Bounds on the spin states of a ligand-centred triangle of ions of spin 3/2, 1/2 and 1/2, with an extra electron

The cluster has seven orbitals and 10 electrons, with model parameters in eV:
- ion A: orbitals d₁, d₂ and d₃ at ε = −15; U = 8, J = 1
- ions B and C: orbital d₁ at ε = −3; U = 8
- ligand L: orbitals x and y at ε = 0; no interaction
Each atom has Σ εᵢnᵢ + U Σ nᵢ↑nᵢ↓, plus Kanamori's (U − 5J/2)nᵢnⱼ − 2J Sᵢ·Sⱼ + J(c†ᵢ↑c†ᵢ↓cⱼ↓cⱼ↑ + h.c.) for each pair of its orbitals. The hopping −t Σσ (c†ᵢσ cⱼσ + h.c.) has t = 0.8 for A(d₁)–L(x); t = −0.4 for B(d₁)–L(x) and C(d₁)–L(x); t = 0.69 for B(d₁)–L(y); t = −0.69 for C(d₁)–L(y).

E(S) is this finite model's lowest energy with total spin S, measured from −31 eV, the rounded minimum without hopping. Which spin is lowest, and how much of the Hilbert space does a proof need?

Bounds are rounded outwards (lower ones down, upper ones up, after a tiny safety margin that can shift even round values). Differences and percentages come from the printed numbers.

Write n(s) for an atom with n electrons and spin s. The atomic multiplets used below are
- A: 2(1) at −25; 3(3/2) at −30; 3(1/2) at −27 and −25; 4(1) at −25; 4(0) at −23; 5(1/2) at −15
- B and C: 0(0) at 0; 1(1/2) at −3; 2(0) at 2
- L: 0 for any filling

Sort the states of spin S into classes by the multiplet on each atom, merging classes that differ by a symmetry of the bond pattern. If a state's parts have lengths xₖ, then ⟨H⟩ ≥ Σ fₖxₖ² − 2Σ τₖₗxₖxₗ, where fₖ is class k's atomic energy and τₖₗ, for l < k, is the norm of the hopping between two classes. So this comparison matrix's lowest eigenvalue bounds E(S) from below. H also conserves the parity of the electron count in each of {A(d₁), B(d₁), C(d₁), L(x), L(y)}, A(d₂) and A(d₃), so each parity sector can have its own matrix, and E(S) is at least the least of their bounds. Numerically a lowest state lies in (odd, odd, even) for S = 0 and (even, odd, odd) for S = 1 and 2. There the matrix has 18 classes for S = 0, 13 classes for S = 1 and five classes for S = 2, of which the table lists the main ones.

class | A B C L | f | τ to earlier rows, S = 0 | τ to earlier rows, S = 1 | τ to earlier rows, S = 2 | x² at the bound, S = 2 | true weight
1 | 3(3/2) 2(0) 1(1/2) 4(0) | 0 | no such state | – | – | 0.543 | 0.622
2 | 4(1) 1(1/2) 1(1/2) 4(0) | 0 | – | – | – | 0.378 | 0.311
3 | 4(0) 1(1/2) 1(1/2) 4(0) | 2 | – | – | no such state | – | –
4 | 3(1/2) 2(0) 1(1/2) 4(0) | 3 | – | – | no such state | – | –
5 | 3(1/2) 2(0) 1(1/2) 4(0) | 5 | – | no such state | no such state | – | –
6 | 3(3/2) 2(0) 2(0) 3(1/2) | 5 | no such state | 0.976 to 1 | 0.976 to 1 | 0.019 | 0.022
7 | 4(1) 2(0) 1(1/2) 3(1/2) | 5 | 1.13 to 2, 0.693 to 4, 0.693 to 5 | 0.800 to 1, 1.13 to 2, 0.800 to 4 | 0.800 to 1, 1.13 to 2 | 0.059 | 0.044
8 | 3(1/2) 2(0) 2(0) 3(1/2) | 8 | 0.976 to 4 | 0.976 to 4 | no such state | – | –
9 | 4(1) 2(0) 0(0) 4(0) | 8 | no such state | 1.13 to 7 | no such state | – | –
10 | 2(1) 2(0) 2(0) 4(0) | 10 | no such state | 0.924 to 6, 0.653 to 8 | no such state | – | –
11 | 4(1) 2(0) 2(0) 2(0) | 10 | no such state | 0.924 to 6, 1.38 to 7, 0.653 to 8 | no such state | – | –
12 | 4(1) 2(0) 2(0) 2(1) | 10 | 1.13 to 7, 0.693 to 8 | 0.462 to 6, 1.13 to 7, 0.653 to 8 | 0.800 to 6, 1.13 to 7 | 0.001 | 0.001
13 | 5(1/2) 1(1/2) 1(1/2) 3(1/2) | 10 | 0.800 to 2, 0.800 to 3 | no such state | no such state | – | –
14 | 5(1/2) 2(0) 1(1/2) 2(0) | 15 | 0.980 to 7, 1.31 to 13 | no such state | no such state | – | –

With their entries unrounded, the whole matrices' lowest eigenvalues are at least −0.332, −0.491 and −0.447. Next, keep all states below a cut in f. Alone they give an upper bound. Keeping their coupling to the rest, whose own block is replaced by floors from its comparison matrix, gives a lower bound. For S = 2 the cuts keep 5, 5, 19, 19 and 34 of 35 states. The last row is a verified diagonalization, and the others took 0.7 s in all.

method | E(0) | E(1) | E(2)
classes by charge alone | ≥ −0.409 | ≥ −0.656 | ≥ −0.476
classes by multiplet | ≥ −0.338 | ≥ −0.541 | ≥ −0.476
classes by multiplet and parity | ≥ −0.332 | ≥ −0.491 | ≥ −0.447
cut at 1 eV | [−0.332, 0.001] | [−0.491, 0.001] | [−0.381, 0.001]
cut at 3 eV | [−0.332, 0.001] | [−0.491, 0.001] | [−0.381, 0.001]
cut at 6 eV | [−0.332, −0.245] | [−0.349, −0.326] | [−0.369, −0.356]
cut at 10 eV | [−0.321, −0.245] | [−0.338, −0.327] | [−0.369, −0.356]
cut at 16 eV | [−0.315, −0.314] | [−0.338, −0.337] | [−0.369, −0.368]
all states | [−0.3147, −0.3146] | [−0.3373, −0.3372] | [−0.3689, −0.3688]

For S = 2 the multiplet bound in the sector shown misses the last row's upper end by 0.0782 eV, or 21% of |E(2)|, which measures the gain from hopping. Making the true state's couplings between classes all negative changes nothing, so the slack comes from its parts not attaining the norms and floors. The ground state is a quintet, and the triplet is 31.5 to 31.7 meV higher. Given its upper bound, the rows down to the cut at 6 eV already exclude the other spins shown. Comparing the bounds by multiplet and parity with each other would wrongly favour S = 1. Successive intervals from S = 0 are in the ratio 1 : 1.40, where a Heisenberg coupling gives 1 : 2 and pure double exchange gives equal ones.

With every hopping scaled, the bound by multiplet and parity and a numerical eigenvector give these brackets.

factor | E(0) | E(1) | E(2) | width/|E(2)|
0.25 | [−0.01996, −0.01988] | [−0.0295, −0.0216] | [−0.0293, −0.0238] | 23%
0.5 | [−0.0805, −0.0793] | [−0.119, −0.086] | [−0.116, −0.094] | 23%
1.5 | [−0.782, −0.699] | [−1.140, −0.732] | [−0.951, −0.796] | 19%
2 | [−1.468, −1.229] | [−2.055, −1.248] | [−1.585, −1.348] | 18%